An electron in a layer with a Coulomb-like wall potential and an electric field: local-energy bounds

In effective atomic units, H = −½ d²/dz² − 0.5/z + ½z acts in the 1D continuum region 0 < z < 4, with ψ = 0 on both walls. The electric force is 0.5, towards the left wall. Bound E, the lowest level, from both sides.

Bounds, including intermediate ones, are rounded outwards (lower ones down, upper ones up). Gaps and shortfalls come from the printed numbers.

The term ½z is at least 0. Removing the wall at z = 4 lowers every level, to the Coulomb level n = 1, so E ≥ −0.5²/(2·1²) = −0.1250. A share 0.64 of the kinetic energy holds −0.5/z above its level n = 1, −0.125/0.64. The other 0.36 sees the empty cavity, whose lowest level exceeds 0.3084, so E ≥ 0.36·0.3084 − 0.125/0.64 ≥ −0.08429. The tangent 0.5/z ≤ (1/8)/z² + 1/2 turns the empty cavity's Bessel order 1/2 into 0. That function's first positive zero exceeds 2.404, so E ≥ 2.404²/32 − 1/2 ≥ −0.3194.

Put z = 4x and write ψ = f(x). On 0 < x < 1,
  Hf = [−x f″ − (4 − 64x²)f]/(32x).
The boundary conditions are f(0) = 0 and f(1) = 0. If f > 0 inside, E lies between the extremes of the local energy e = Hf/f (Barta). For e to stay finite, f needs f″(0) = −4f′(0) and f″(1) = 0.

For f = a₀ + a₁x + a₂x² + a₃x³ + a₄x⁴ that means a₀ = 0, 2a₁ + a₂ = 0, a₀ + a₁ + a₂ + a₃ + a₄ = 0 and a₂ + 3a₃ + 6a₄ = 0, so f = 3x − 6x² + 4x³ − x⁴ = x(1 − x)(3 − 3x + x²). Then e = (47x − 48x² + 16x³)/(24 − 24x + 8x²), which is least at x = 0 and greatest at x = 1, so 0 ≤ E ≤ 1.875.

Degree 5 allows:
  f = x(1 − x)(4 − 4x + x³) = 4x − 8x² + 4x³ + x⁴ − x⁵,
  f′ = 4 − 16x + 12x² + 4x³ − 5x⁴,
  f″ = −16 + 24x + 12x² − 20x³,
  32x·Hf = 8x² + 228x³ − 496x⁴ + 260x⁵ + 64x⁶ − 64x⁷,
  e = (2 + 59x − 65x² + 16x⁴)/(32 − 32x + 8x³).
Expand both polynomials in x^j(1 − x)^(4 − j):
j | numerator | denominator | ratio
0 | 2 | 32 | 0.06
1 | 67 | 96 | 0.70
2 | 124 | 96 | 1.29
3 | 55 | 40 | 1.38
4 | 12 | 8 | 1.50
The denominators are positive, so f has no other zero and e is a weighted mean of the ratios. Rows 0 and 4 prove 0.06 ≤ E ≤ 1.50.

Degree 7 does better:
  f = x(1 − x)(12 − 12x − 34x² + 75x³ − 54x⁴ + 14x⁵) = 12x − 24x² − 22x³ + 109x⁴ − 129x⁵ + 68x⁶ − 14x⁷,
  f′ = 12 − 48x − 66x² + 436x³ − 645x⁴ + 408x⁵ − 98x⁶,
  f″ = −48 − 132x + 1308x² − 2580x³ + 2040x⁴ − 588x⁵,
  32x·Hf = 228x² − 452x³ + 608x⁴ − 2932x⁵ + 7292x⁶ − 8200x⁷ + 4352x⁸ − 896x⁹,
  e = (57 − 56x + 96x² − 637x³ + 1186x⁴ − 864x⁵ + 224x⁶)/(96 − 96x − 272x² + 600x³ − 432x⁴ + 112x⁵).
Expand both polynomials in x^j(1 − x)^(6 − j):
j | numerator | denominator | ratio
0 | 57 | 96 | 0.594
1 | 286 | 480 | 0.596
2 | 671 | 688 | 0.975
3 | 327 | 472 | 0.693
4 | 146 | 216 | 0.676
5 | 43 | 56 | 0.768
6 | 6 | 8 | 0.750
Rows 0 and 2, rounded outwards, prove 0.593 ≤ E ≤ 0.976. Subdivision sharpens that to 0.593 ≤ E ≤ 0.764, with e least at x = 0.

The next level is Δ ≈ 1.18 higher. Polynomials fitted to flatten e about a numerical solution's energy, checked exactly, give:
degree | lower | upper | gap/Δ | seconds
6 | 0.35 | 0.85 | 0.42 | 0.008
8 | 0.683 | 0.722 | 0.033 | 0.01
10 | 0.7006 | 0.7023 | 0.0014 | 0.02
12 | 0.70142 | 0.70159 | 1.4e-4 | 0.02
15 | 0.7015074 | 0.7015085 | 9.3e-7 | 0.03

At E ≈ 0.7015 the eigenfunction's series begins x − 2x² − 2.41x³ + 9.88x⁴ − 5.67x⁵, and f/12 begins x − 2x² − 1.83x³ + 9.08x⁴ − 10.8x⁵. The printed f of degree 7 has ⟨z⟩ ≈ 1.310, against 1.270 for the eigenfunction (both uncertified). Its bounds are 0.14 Δ apart, while its mean energy is only 0.0013 Δ above E (from unrounded values). The comparison bounds fall short of the best upper bound by 0.70 Δ (free atom), 0.67 Δ (shared kinetic energy) and 0.87 Δ (inverse-square tangent).

Local-energy bounds on the same level with ∂ψ/∂z = −σψ at z = 4:
σ | lower | upper
0 | 0.6959 | 0.6960
0.2 | 0.6966 | 0.6967
2 | 0.6992 | 0.6993
∞ (ψ = 0) | 0.7015 | 0.7016